The hyperfine ground state of a quantum dot with 218 nuclei

A spin 1/2, S₁, has H = Σ A S₁·I (model values, MHz) with 6 × ¹¹⁵In (I = 9/2, A = 50), 12 × ⁷⁵As (I = 3/2, A = 30), 50 × ⁷⁵As (I = 3/2, A = 24), 50 × ⁷⁵As (I = 3/2, A = 12) and 100 × ⁷¹Ga (I = 3/2, A = 1). Bound the lowest energy E₀.

Bounds are rounded outwards (lower ones down, upper ones up), term by term in the sums for δ and for the coupled state. Errors come from the printed bounds.

E₀ is at least the sum of the minima of H's parts, and for spins a ≤ b a dot product lies between −a(b+1) and ab. Nucleus by nucleus, E₀ ≥ −6×50×(1/2)×(9/2 + 1) − 12×30×(1/2)×(3/2 + 1) − 50×24×(1/2)×(3/2 + 1) − 50×12×(1/2)×(3/2 + 1) − 100×1×(1/2)×(3/2 + 1) = −3650.

Call the groups' total spins S₂ to S₆. A star of bonds has no sign problem, so by Perron–Frobenius the ground state has each at its largest size, K = 6×9/2 = 27 for S₂, 12×3/2 = 18 for S₃, 50×3/2 = 75 for S₄, 50×3/2 = 75 for S₅ and 100×3/2 = 150 for S₆. Lieb–Mattis gives its total spin, S = |27 + 18 + 75 + 75 + 150 − 1/2| = 689/2. The collinear state gives E₀ ≤ −(1/2)×(50×27 + 30×18 + 24×75 + 12×75 + 1×150) = −2370, and group by group E₀ ≥ −50×(1/2)×(27 + 1) − 30×(1/2)×(18 + 1) − 24×(1/2)×(75 + 1) − 12×(1/2)×(75 + 1) − 1×(1/2)×(150 + 1) = −2428.5.

Slice the couplings into nested layers, each with one coupling to a sum of spins S(…):
  20 S₁·S₂ ≥ −20×(1/2)×(27 + 1) = −280
  6 S₁·S(2,3) ≥ −6×(1/2)×(45 + 1) = −138
  12 S₁·S(2,3,4) ≥ −12×(1/2)×(120 + 1) = −726
  11 S₁·S(2,3,4,5) ≥ −11×(1/2)×(195 + 1) = −1078
  S₁·S(2…6) ≥ −1×(1/2)×(345 + 1) = −173
So E₀ ≥ −2395.

For spin 1/2 and A > 0 the ground state has every group up and the central spin down, mixed with single flip-flops. Its energy is −ΣAK/2 − δ, where the secular equation reads δ = Σ A²K/(2ΣAK + 2δ − A). Here 2ΣAK = 9480 and A²K = 50²×27 = 67500, 30²×18 = 16200, 24²×75 = 43200, 12²×75 = 10800, 1²×150 = 150. The right side falls with δ, so upper and lower bounds alternate, starting from half the largest A:
  δ ≤ 25 gives δ ≥ 67500/9480 + 16200/9500 + 43200/9506 + 10800/9518 + 150/9529 ≥ 7.12 + 1.7 + 4.54 + 1.13 + 0.01 = 14.5
  δ ≥ 14.5 gives δ ≤ 67500/9459 + 16200/9479 + 43200/9485 + 10800/9497 + 150/9508 ≤ 7.14 + 1.71 + 4.56 + 1.14 + 0.02 = 14.57
So E₀ ≥ −(9480/4 + 14.57) = −2384.57, and E₀ ≤ −2384.5.

From above, couple spins of sizes a and b to c (a ⊗ b → c), step by step. In a coupled state Sᵢ acts as gᵢS(X) (projection theorem), with g = 1 at first. Joining X to Y adds the energy G times the product S(X)·S(Y), where G = Σ A gᵢgⱼ over the bonds between them:
  Align S(2,3,4,5) to 195: g = 6/65 for spin 18, 9/65 for spin 27 and 5/13 for spin 75.
  S₁ with S(2,3,4,5), 1/2 ⊗ 195 → 389/2: product (38024.75 − 0.75 − 38220)/2 = −98, G = 50×(9/65) + 30×(6/65) + 24×(5/13) + 12×(5/13) = 306/13, energy −29988/13; g scales by (0.75 − 98)/38024.75 = −1/391 and 392/391.
  S(1…5) with S₆, 389/2 ⊗ 150 → 689/2: product (119024.75 − 38024.75 − 22650)/2 = 29175, G = 1×(−1/391) = −1/391, energy < −74.6.
So E₀ ≤ −29988/13 − 74.6 < −2381.3, with S = 689/2.

Diagonalizing 6 states certifies −2384.553 ≤ E₀ ≤ −2384.552 MHz. Measured from the upper end, and relative to the 14.552 that it gains below the collinear state, the errors are 8696% for nuclei, 302% for groups, 72% for layers, 0.12% for δ's lower bound on E₀ and 22% for the coupled state. At total Sᶻ = 689/2, ⟨Sᶻ⟩ ≈ −0.497 for S₁, 26.998 for S₂, 18.000 for S₃, 74.999 for S₄, 75.000 for S₅ and 150.000 for S₆.